Completing the square for HeH₄⁵⁺ as a centred trigonal pyramid

Nucleus 1 (charge 2) is at (0,0,0); nuclei 2–4 (charge 1) are at height z = 0, 1.5 from the z axis, at azimuths 0°, 120° and 240°; nucleus 5 (charge 1) is at (0,0,1.2). They are held fixed. An electron in ℝ³, at distances r₁, …, r₅ from them, has H = −½Δ − 2/r₁ − 1/r₂ − 1/r₃ − 1/r₄ − 1/r₅ in atomic units. We bound its ground energy E from below by an inequality that holds point by point.

Bounds are rounded outwards (lower ones down, upper ones up), and the proved floor on W also leaves a small margin. Gaps, and the percentages of them closed, come from the printed numbers.

For any real vector field F, ‖∇ψ + Fψ‖² ≥ 0 shows that E is at least the infimum of W = V + ½div F − ½|F|², V being H's potential. With unit vectors uᵢ pointing away from the nuclei, div uᵢ = 2/rᵢ. So F = 2u₁ + u₂ + u₃ + u₄ + u₅ cancels V exactly, but reaches |F| = 6 far away and proves only E ≥ −18.

The point group C₃v makes the sites within {2–4} equivalent. The distances are
site | to 1 | to 2 | to 3 | to 4 | to 5
1 | 0 | 1.5 | 1.5 | 1.5 | 1.2
2 | 1.5 | 0 | 2.60 | 2.60 | 1.92
5 | 1.2 | 1.92 | 1.92 | 1.92 | 0

Keep those cusps but let F = Σ fᵢuᵢ weaken with tᵢ = rᵢ/(rᵢ + 1.5). Then V + ½div F = Σ [(fᵢ − Zᵢ)/rᵢ + ½uᵢ·∇fᵢ], Zᵢ being the charges. Tuning the coefficients, and then searching among round ones nearby, gives
f₁ = 2 − 2.5t₁ + t₁² + 2.5t₁(t₂+t₃+t₄) + 4t₁t₅,
f₂ = 1 − 2.5t₂ − 3.5t₂² + 0.5t₂t₁ + 0.5t₂(t₃+t₄) + 0.5t₂t₅,
f₅ = 1 − 1.5t₅ − t₅² + 1.5t₅t₁,
and the others by symmetry. Far away every t is 1, so Σ fᵢ = 12 + 3×(−3) + 0 = 3 and W = −4.5. At some nearer points, in floating point, with W from the two rounded columns before it:
point | all tᵢ | all fᵢ | V + ½div F | ½F² | W
centroid | 0.14 0.50 0.50 0.50 0.39 | 2.41 −0.76 −0.76 −0.76 0.34 | −3.474 | 1.458 | −4.932
midway 1–5 | 0.29 0.52 0.52 0.52 0.29 | 2.81 −0.82 −0.82 −0.82 0.61 | −3.912 | 0.818 | −4.730
midway 1–2 | 0.33 0.33 0.57 0.57 0.49 | 3.15 0.10 −1.07 −1.07 0.28 | −3.081 | 1.276 | −4.357
midway 2–5 | 0.39 0.39 0.58 0.58 0.39 | 3.30 −0.13 −1.12 −1.12 0.49 | −3.206 | 1.561 | −4.767
midway 2–3 | 0.33 0.46 0.46 0.60 0.49 | 3.20 −0.48 −0.48 −1.24 0.28 | −2.825 | 2.255 | −5.080
At a nucleus W stays finite, but can depend on the direction of approach: −4.86 ± 0.05 at 1, −3.95 ± 0.81 at 2 and −4.84 ± 0.19 at 5. The lowest value that a search finds is −5.118, at the distances 0.70, 2.2, 1.3, 1.3, 1.1 from the nuclei. Points prove nothing between them, so interval arithmetic covers space, up to symmetry, with about 60000 boxes, and proves W ≥ −5.13 in all of them and beyond. Hence E ≥ −5.13.

W is concave in the coefficients, so tuning them is a convex problem. The proved floors below come from unrounded coefficients, tuned with a penalty on their size and a margin far away to spare boxes; the last column is the optimum without those, on sample points and uncertified. If ten million boxes give no proof, the penalty is raised, and the table counts only the last try. Gaps are measured from the top of −4.8518 ≤ E ≤ −4.8437, which 16 Sturmian shells give in 2.4 s.
terms in fᵢ | coefficients | E ≥ | gap/(−E) | boxes | time | optimum
tᵢ | 3 | −6.65 | 37% | 3000 | 0.8 s | −6.61
up to tᵢ² | 6 | −6.06 | 25% | 40000 | 0.8 s | −6.02
up to tᵢ⁴ | 12 | −5.25 | 8.4% | 600000 | 1.8 s | −5.23
up to tᵢ², tᵢtⱼ | 13 | −4.98 | 2.8% | 600000 | 5.9 s | −4.97
up to tᵢ³, tᵢtⱼ | 16 | −4.96 | 2.4% | 700000 | 5.5 s | −4.95
up to tᵢ⁴, tᵢtⱼ, tᵢ²tⱼ, tᵢtⱼ² | 33 | −4.864 | 0.42% | 4000000 | 22 s | −4.858

From the optimum −6.02, two more powers of tᵢ close 67% of the gap, and the products tᵢtⱼ instead close 89%. Leaving out one product and its symmetric partners lowers the optimum −4.97 to −5.08 for t₁t₂ (1.5 apart), −5.04 for t₂t₃ (2.60 apart) and −5.02 for t₁t₅ (1.2 apart), but widens the fourth row's optimal gap by under a fifth for t₂t₅ (1.92 apart).